Electrons at fillings 1/4, 4/11 and 4/5 of graphene's N = 3 Landau level, with softened Coulomb repulsion

Spin-polarized electrons on the infinite plane are confined to graphene's N = 3 Landau level, with ν particles per flux quantum. Lengths are in magnetic lengths ℓ, and energies in e²/ℓ. The Coulomb law is softened over a length 1. The pair potential is v(r) = 1/√(r² + 1), with transform v̂(k) = 2π exp(−k)/k. The level's form factor is F = 1 − (5/4)x + (1/4)x² − (1/96)x³, with x = k². We bound ε, the least interaction energy per particle less the uniform mean field, in this projected model.

Bounds are rounded outwards: lower ones and their terms down, and upper ones (the trial states' energies) up. Gaps and percentages come from the printed numbers.

The guiding centres Rⱼ have a structure factor s = ⟨|Σⱼ exp(ik·Rⱼ)|²⟩/N ≥ 0, averaged over angles and without the mean density's peak. Write x = k² and [f] = ∫s f exp(−x/2) dx. A particle has on average aₘ = 2ν − 2(−1)ᵐ + [Lₘ] ≥ 0 partners of relative angular momentum m, with Laguerre's Lₘ(x). The statistics make aₘ = 0 for even m. Pairs of holes can't be negative in number either, so aₘ ≥ 8 − 4/ν for odd m. With U = (1 − (5/4)x + (1/4)x² − (1/96)x³)² v̂/(4π), ε = ε₀ + [U]/2, where ε₀ = −½∫U exp(−x/2) dx = −0.191180, rounded down. Since s ≥ 0, any W ≤ U has [W] ≤ [U]. A certificate is a W whose moment the constraints bound from below. Interval arithmetic proves each inequality for all x > 0.

Those are the pair constraints. For three-fermion operators O, ⟨O†O + OO†⟩ ≥ 0 gives matrix conditions on the same unknowns. T2 is for a pair with odd m and a hole with angular momentum j about it, up to some m + j. Its diagonal is aₘ/4 + [ψ] ≥ 1, where ψ = 2(i!/(i + l)!) xˡ Lᵢ⁽ˡ⁾(x)² exp(−x/2), i = min(m, j) and l = |m − j|. T1 is for three particles, up to some total angular momentum, and starts with 3a₁ + a₃ ≥ 16 − 16/(3ν).

ν = 1/4.
W = 0.00832L₀ + 0.00183L₂ + 0.00334L₃ + 0.00436L₄ + 0.00395L₅ + 0.00222L₆ + 0.00083L₇ = 0.02485 − 0.07x + 0.12824x²/2 − 0.13373x³/6 + 0.08646x⁴/24 − 0.0347x⁵/120 + 0.00803x⁶/720 − 0.00083x⁷/5040 ≤ U

x | 0.5 | 1 | 2 | 4.5 | 7 | 10.4 | 15
U | 0.06634 | 0.00002 | 0.02925 | 0.00740 | 0.01152 | 0.06806 | 0.03002
W | 0.00331 | 0.00001 | 0.01210 | 0.00737 | −0.00210 | 0.06805 | −0.1311

So [W] = 0.01722 − 0.0497ν + 0.00334a₃ + 0.00395a₅ + 0.00083a₇, and ε ≥ −0.19118 + 0.00239 = −0.18879.

ν = 4/11. Use T2 for m = 3 and j = 2, with ψ = (2/3)x(3 − 3x + (1/2)x²)² exp(−x/2). The optimum with pair constraints alone violates it, with a₃/4 + [ψ] = 0.871.
W = 0.00178L₀ − 0.0007L₂ + 0.002365L₃ + 0.00162L₄ + 0.00059L₅ + 0.00015L₆ + 0.00002L₇ + 0.0065ψ = 0.005825 − 0.016165x + 0.024685x²/2 − 0.018445x³/6 + 0.00752x⁴/24 − 0.00191x⁵/120 + 0.00029x⁶/720 − 0.00002x⁷/5040 + 0.0065ψ ≤ U

x | 0.5 | 1 | 2 | 4 | 5.5 | 7 | 9.4 | 15
U | 0.06634 | 0.00002 | 0.02925 | 0.01504 | 0.00004 | 0.01152 | 0.05492 | 0.03002
W | 0.00492 | −0.00012 | 0.00599 | 0.00974 | −5×10⁻⁶ | 0.01063 | 0.05491 | 0.02944

So [W] = 0.00625 − 0.01165ν + 0.00074a₃ + 0.00059a₅ + 0.00002a₇ + 0.0065(a₃/4 + [ψ] − 1), and ε ≥ −0.19118 + 0.00100 = −0.19018.

ν = 4/5.
W = 0.0096L₀ + 0.00181L₂ + 0.00387L₃ + 0.00508L₄ + 0.00472L₅ + 0.00273L₆ + 0.0011L₇ = 0.02891 − 0.08323x + 0.15515x²/2 − 0.16449x³/6 + 0.10813x⁴/24 − 0.0442x⁵/120 + 0.01043x⁶/720 − 0.0011x⁷/5040 ≤ U

x | 0.5 | 1 | 2 | 4.3 | 7 | 10 | 15
U | 0.06634 | 0.00002 | 0.02925 | 0.01022 | 0.01152 | 0.06363 | 0.03002
W | 0.00353 | −0.00001 | 0.01463 | 0.01017 | −0.00441 | 0.06351 | −0.1921

So [W] = 0.001874 + 0.00387(a₃ − 3) + 0.00472(a₅ − 3) + 0.0011(a₇ − 3), and ε ≥ −0.191180 + 0.000937 = −0.190243.

Upper bounds come from Hartree–Fock states. Uniform occupation gives νε₀, and each density wave adds its direct energy less its exchange.

State | ν = 1/4 | ν = 4/11 | ν = 4/5
uniform occupation | −0.0477 | −0.0695 | −0.15294
stripes | −0.1659 (period 6.7) | −0.1736 (period 6.6) | −0.18354 (period 6.8)
triangular Wigner crystal | −0.1687 | −0.1699 | −0.18615 (of holes)
triangular crystal of 2-particle bubbles | −0.1768 | −0.1755 | −0.18631 (of holes)
triangular crystal of 3-particle bubbles | −0.1650 | −0.1785 | −0.17995 (of holes)
triangular crystal of 4-particle bubbles | −0.1399 | −0.1721 | −0.17066 (of holes)
triangular crystal of 5-particle bubbles | −0.1087 | −0.1596 | –

Optimized lower bounds follow, first from the pair constraints up to a given m, and last with one group of them left out.

Constraints | ν = 1/4 | ν = 4/11 | ν = 4/5 | Time
s ≥ 0 alone | −0.1912 | −0.1912 | −0.19118 | –
m ≤ 1 | −0.1912 | −0.1912 | −0.19118 | 0.09 s
m ≤ 3 | −0.1912 | −0.1912 | −0.19118 | 0.1 s
m ≤ 5 | −0.1909 | −0.1910 | −0.19104 | 0.08 s
m ≤ 7 | −0.1888 | −0.1906 | −0.19024 | 0.1 s
m ≤ 11 | −0.1882 | −0.1905 | −0.18993 | 0.07 s
m ≤ 15 | −0.1881 | −0.1905 | −0.18992 | 0.2 s
m ≤ 19 | −0.1881 | −0.1905 | −0.18991 | 0.2 s
pairs and T1 to 15 | −0.1881 | −0.1901 | −0.18991 | 0.4 s
pairs and T2 to 4 | −0.1881 | −0.1902 | −0.18991 | 0.2 s
pairs and T2 to 10 | −0.1873 | −0.1882 | −0.18983 | 0.5 s
pairs and T1 to 15 and T2 to 16 | −0.1869 | −0.1877 | −0.18976 | 2.0 s
m ≤ 19 without the statistics' zeros | −0.1881 | −0.1906 | −0.18991 | –
m ≤ 19 without aₘ ≥ 0 | −0.1912 | −0.1912 | −0.18991 | –
m ≤ 19 without hole pairs | – | – | −0.19118 | –

With gaps relative to the best trial state's gain over uniform occupation:
At ν = 1/4, −0.1869 ≤ ε ≤ −0.1768 (7.8%); T1 and T2 close 11% of the gap that pairs leave.
At ν = 4/11, −0.1877 ≤ ε ≤ −0.1785 (8.4%); T1 and T2 close 23% of the gap that pairs leave.
At ν = 4/5, −0.18976 ≤ ε ≤ −0.18631 (10%); T1 and T2 close 4.2% of the gap that pairs leave.

The first amplitudes at the relaxations' optima are uncertified, and 0 means under 0.0005.

m | 1 | 3 | 5 | 7
pseudopotential Vₘ | 0.305 | 0.264 | 0.231 | 0.199
ν = 1/4: aₘ with pair constraints | 0.96 | 0 | 0 | 0
with T1 and T2 | 0.94 | 0 | 0 | 0.10
in the best trial state | 1.00 | 0.05 | 0.28 | 0.75
ν = 4/11: aₘ with pair constraints | 1.82 | 0.14 | 0 | 0.52
with T1 and T2 | 1.51 | 0.43 | 0.49 | 1.29
in the best trial state | 1.52 | 0.70 | 0.70 | 1.21
ν = 4/5: aₘ with pair constraints | 3.11 | 3.00 | 3.00 | 3.00
with T1 and T2 | 3.12 | 3.00 | 3.00 | 3.00
in the best trial state | 3.25 | 3.00 | 3.01 | 3.05